Choosing moments to bound the energy of an 11-site piece of the square lattice in the attractive Hubbard model

The sites, with one orbital each, lie on a square grid:

 1   2   3
 4   5   6   7   8
         9  10  11

The 14 nearest-neighbour bonds are 1–2–3, 4–5–6–7–8, 9–10–11, 1–4, 2–5, 3–6, 6–9, 7–10 and 8–11. The Hamiltonian is H = −Σ tᵢⱼhᵢⱼ + U Σ nᵢ↑nᵢ↓, where hᵢⱼ = Σσ (c†ᵢσ cⱼσ + h.c.) hops along a bond. The hopping tᵢⱼ is −0.2 on the diagonals 1–5, 2–4, 2–6, 3–5, 3–7, 5–9, 6–10, 7–9, 7–11 and 8–10, and 1 on the other bonds, with U = −2.

E₀ is the lowest energy of this finite lattice model with six electrons. Which of 11 families of constraints raise a lower bound on it most cheaply?

Bounds are rounded outwards (lower ones down, upper ones up), and in the table of candidates, shares between 1.5% and 2% are rounded down. Unless stated otherwise, gaps and percentages come from the printed numbers.

The one-electron levels are −2.337, −1.955, −1.193, −0.824, −0.752, −0.200, 0.070, 0.586, 1.169, 2.321 and 3.115, so six free electrons close a shell below a gap of 0.369, at a total of −10.97. With the interaction, the best determinant found gives E₀ ≤ −12.886, and a Lanczos vector of spin 0 over 27,225 determinants gives E₀ ≤ −13.400. Their difference, 0.514, serves as the correlation energy.

A ground state makes the matrix ⟨A†B⟩ positive semidefinite for A, B in any list of operators, and has ⟨A†(Σnᵢ − 6)⟩ = 0, so the least ⟨H⟩ under these conditions is a lower bound. The first list has 1, cᵢσ, nᵢ, nᵢ↑nᵢ↓, cᵢ↑cᵢ↓, the spins Sᵢ and their adjoints. Averaging over spin rotations and the symmetry (1↔11, 2↔10, 3↔9, 4↔8, 5↔7) leaves 217 unknown moments, and the bound is −16.972, which up to rounding is the free value plus U for three pairs. No state has the optimal moments found. They make site 6 empty, single and double with probabilities p₀ = 0.521, p₁ = 0.000 and p₂ = 0.479, for which Cauchy–Schwarz limits √(⟨h₃₆⟩² + ⟨h₅₆⟩² + ⟨h₆₇⟩² + ⟨h₆₉⟩²) to √(8p₁)(√p₀ + √p₂) = 0.00, yet they have √(1.116² + 0.663² + 0.663² + 1.116²) = 1.84.

At site 1 the equations of motion are
  [c₁↑, H] = −c₂↑ − c₄↑ + 0.2c₅↑ − 2n₁↓c₁↑,
  [n₁↓c₁↑, H] = −2n₁↓c₁↑ − (n₁↓c₂↑ − S⁻₁c₂↓ + c†₂↓c₁↑c₁↓) − (n₁↓c₄↑ − S⁻₁c₄↓ + c†₄↓c₁↑c₁↓) + 0.2(n₁↓c₅↑ − S⁻₁c₅↓ + c†₅↓c₁↑c₁↓).
They suggest some of these 11 candidates, each taken together with adjoints, spin-rotated images and i ↔ j:
- Hubbard operators: nᵢ↓cᵢ↑ on the 11 sites
- bond hops: c†ᵢσ cⱼσ′ on the 14 nearest-neighbour bonds
- bond pairs: cᵢσ cⱼσ′ on the 14 nearest-neighbour bonds
- spin-dressed electrons: Sᶻᵢcⱼ↑ + S⁻ᵢcⱼ↓ on the 14 nearest-neighbour bonds
- charge-dressed electrons: nᵢcⱼ↑ on the 14 nearest-neighbour bonds
- pair-dressed holes: c†ⱼ↓cᵢ↑cᵢ↓ on the 14 nearest-neighbour bonds
- spin-3/2 operators: S⁺ᵢcⱼ↓ on the 14 nearest-neighbour bonds
- electron triples: cᵢ↑cᵢ↓cⱼ↑ on the 14 nearest-neighbour bonds
- distant hops: c†ᵢσ cₖσ′ on the 16 pairs i, k two bonds apart
- distant pairs: cᵢσ cₖσ′ on the 16 pairs i, k two bonds apart
- two-site density matrices: ρ ⪰ 0 on the 14 nearest-neighbour bonds

Each round tries every candidate left. The table gives the share of the remaining gap that it closes, and in brackets the moments that it adds. Of those that close at least 2% and a third of the round's largest share, the best per added moment is kept. A row ends when its family is kept. We stop after six rounds. Figures for sets whose bounds aren't printed use unrounded values.

candidate | round 1 | round 2 | round 3 | round 4 | round 5 | round 6
Hubbard operators | 86% (85) | 79% (64)
bond hops | 63% (382) | 51% (368) | 1% (368) | 0.1% (331) | 0% (318) | 0.3% (281)
bond pairs | 0% (175) | 3% (161) | 0% (161) | 0% (148) | 1% (124) | 1.9% (111)
spin-dressed electrons | 44% (325) | 30% (304) | 22% (430) | 16% (701) | 22% (961)
charge-dressed electrons | 0% (321) | 7% (300) | 29% (426)
pair-dressed holes | 0% (307) | 23% (293) | 18% (419) | 44% (701)
spin-3/2 operators | 0% (240) | 14% (226) | 0% (226) | 0% (213) | 0% (213) | 1% (131)
electron triples | 0% (240) | <0.1% (226) | 0% (226) | 0.1% (200) | 3% (131) | 3% (131)
distant hops | 23% (438) | 23% (438) | 0% (422) | 0% (378) | 0% (378) | 0.1% (347)
distant pairs | 0% (217) | 0% (217) | 0% (201) | <0.1% (201) | 0.1% (170) | 1% (170)
two-site density matrices | 37% (21)

round | added | moments | largest block | seconds for the kept set | E₀ ≥ | gap/correlation energy
1 | two-site density matrices | 238 | 12 | 0.1 | −15.648 | 437%
2 | Hubbard operators | 302 | 12 | 0.1 | −13.866 | 91%
3 | charge-dressed electrons | 728 | 26 | 0.4 | −13.732 | 65%
4 | pair-dressed holes | 1429 | 40 | 2.2 | −13.586 | 36%
5 | spin-dressed electrons | 2390 | 54 | 9.6 | −13.545 | 28%
6 | electron triples | 2521 | 54 | 8.2 | −13.540 | 27%

The pair-dressed holes work together with the two-site density matrices: they raise the bound by under 0.001 in round 1, but by 0.513 in round 2. Once the Hubbard operators are in, the gain from bond hops falls from 1.148 to 0.004. Leaving one family out of the final set multiplies its gap by 1.00 (two-site density matrices), 6.8 (Hubbard operators), 1.57 (charge-dressed electrons), 1.99 (pair-dressed holes), 1.30 (spin-dressed electrons) and 1.04 (electron triples).

Here are some uncertified moments of the optima found, beside the symmetry-averaged trial state's. Some spin correlations are left out.

moment | round 1 | round 2 | round 6 | trial state
⟨n₁⟩ | 0.474 | 0.511 | 0.559 | 0.630
⟨n₂⟩ | 0.616 | 0.661 | 0.644 | 0.658
⟨n₃⟩ | 0.421 | 0.382 | 0.359 | 0.291
⟨n₄⟩ | 0.447 | 0.449 | 0.417 | 0.384
⟨n₅⟩ | 0.613 | 0.544 | 0.509 | 0.452
⟨n₁↑n₁↓⟩ | 0.188 | 0.153 | 0.157 | 0.172
⟨n₂↑n₂↓⟩ | 0.259 | 0.205 | 0.180 | 0.180
⟨n₃↑n₃↓⟩ | 0.172 | 0.109 | 0.086 | 0.053
⟨n₄↑n₄↓⟩ | 0.174 | 0.140 | 0.110 | 0.092
⟨n₅↑n₅↓⟩ | 0.257 | 0.148 | 0.122 | 0.093
⟨h₁₂⟩ | 0.835 | 0.938 | 0.977 | 1.090
⟨h₁₄⟩ | 0.754 | 0.759 | 0.814 | 0.870
⟨h₂₃⟩ | 0.734 | 0.665 | 0.577 | 0.464
⟨h₂₅⟩ | 0.900 | 0.809 | 0.839 | 0.835
⟨h₃₆⟩ | 0.818 | 0.792 | 0.861 | 0.904
⟨S₁·S₂⟩ | – | – | −0.081 | −0.092
⟨S₁·S₄⟩ | – | – | −0.064 | −0.067
⟨S₂·S₃⟩ | – | – | −0.035 | −0.024
⟨S₂·S₅⟩ | – | – | −0.053 | −0.056

The mean occupations per one-electron orbital, each rounded on its own, are:

level | round 1 | round 2 | round 6 | trial state
−2.337 | 1.973 | 1.937 | 1.938 | 1.923
−1.955 | 1.974 | 1.871 | 1.887 | 1.873
−1.193 | 1.440 | 1.190 | 1.429 | 1.629
−0.824 | 0.574 | 0.483 | 0.392 | 0.241
−0.752 | 0.014 | 0.328 | 0.141 | 0.112
−0.200 | 0.011 | 0.097 | 0.069 | 0.066
0.070 | 0.010 | 0.068 | 0.063 | 0.062
0.586 | 0.000 | 0.008 | 0.025 | 0.028
1.169 | 0.003 | 0.011 | 0.027 | 0.035
2.321 | 0.0005 | 0.002 | 0.014 | 0.014
3.115 | 0.0004 | 0.006 | 0.014 | 0.016

With the multipliers checked in interval arithmetic, the families kept give −13.540 ≤ E₀ ≤ −13.400. For other values of U, here is the bracket with the first list and Hubbard operators, and the share of it that one more family closes.

U | −8 | 1 | 2 | 4 | 8 | 16
E₀ ≤ | −27.103 | −10.230 | −9.703 | −9.041 | −8.429 | −8.008
E₀ ≥ | −27.961 | −10.422 | −10.174 | −9.904 | −9.662 | −9.490
bond hops | 0% | 0% | 0.4% | 1% | 2% | 2%
bond pairs | 0% | 0% | 0% | 0% | 0% | 0%
spin-dressed electrons | 23% | 56% | 54% | 53% | 51% | 50%
charge-dressed electrons | 51% | 30% | 26% | 23% | 22% | 22%
pair-dressed holes | 14% | 18% | 13% | 7% | 3% | 1%
spin-3/2 operators | 0% | 0% | 0% | 0% | 0% | 0%
electron triples | 0% | 0% | 0% | 0% | 0% | 0%
distant hops | 0% | 0% | 0% | 0% | 0% | 0%
distant pairs | 0% | 0% | 0% | 0% | <0.1% | <0.1%
two-site density matrices | 5% | 8% | 7% | 6% | 4% | 2%